Ground state of 6 particles with the Yukawa repulsion exp(−2r)/r in a 3D harmonic trap

6 identical classical particles move in 3 dimensions, each with the energy U = ρ²/2 at distance ρ from the centre. Each of the 15 pairs adds v = exp(−2r)/r, with r the straight-line distance. Enclose the lowest energy E₀ over all configurations.

Bounds are rounded outwards (lower ones down, upper ones up). Gaps come from the printed bounds.

The tangent in r² at r = 1.22 gives v ≥ 0.19432 − 0.082561r² (rounded outwards). As Σ_pairs r² ≤ 6 Σρ², each particle is left with U − 0.495366ρ² ≥ 0, and E₀ ≥ 2.914.

The best of 600 numerical descents (point group Oh), with its particles grouped by ρ, and with distances and energies from the unrounded positions:
particles | ρ | nearest r | ΣU | Σv within
6 | 0.804 | 1.137 | 1.937617 | 1.162398
The total, verified and rounded up, gives E₀ ≤ 3.100015.

Let K(x, x′) = Σ_m K_m(ρ, ρ′) P_m(cos γ), with Legendre polynomials of the angle γ at the centre. If each K_m is a positive semidefinite form in a few functions of ρ, then Σ_ij K, with i = j included, is a sum of squares. Subtracting it and sharing the one-body terms among the pairs gives E₀ ≥ 15 min [v − 2K(x, x′) + W(x) + W(x′)] with W = [U − K(x, x)]/5. With functions adapted to the trial configuration above, a semidefinite program picks K at sampled positions, and the minimum is then bounded rigorously on small cells, and far out by the growth of U. Its dual, the relaxed optimum, is a pair distribution that no configuration need have. The table gives its (uncertified) particle count and mean ρ. Gaps are relative to 6a|v′(a)| = 1.77, with a = 1.14 the median nearest distance.
functions for m = 0, 1, … | relaxed optimum | lower bound | gap | seconds
2 1 | 6 at 0.78 | 2.931 | 9.5% | 4.0
3 2 1 | 6 at 0.8 | 3.099924 | 0.0051% | 4.9

A harmonic costs nothing on a thin shell where its own sum vanishes. On the trial's largest row, the unrounded angles give Σ_ij P_m(cos γ) = 0 for m = 1 to 2. Most of the best kernel's gap of 9.1×10⁻⁵ is lost in passing from sampled positions to whole cells.

In all, 3.099924 ≤ E₀ ≤ 3.100015, a gap of 0.0051% against the tangent's 11%.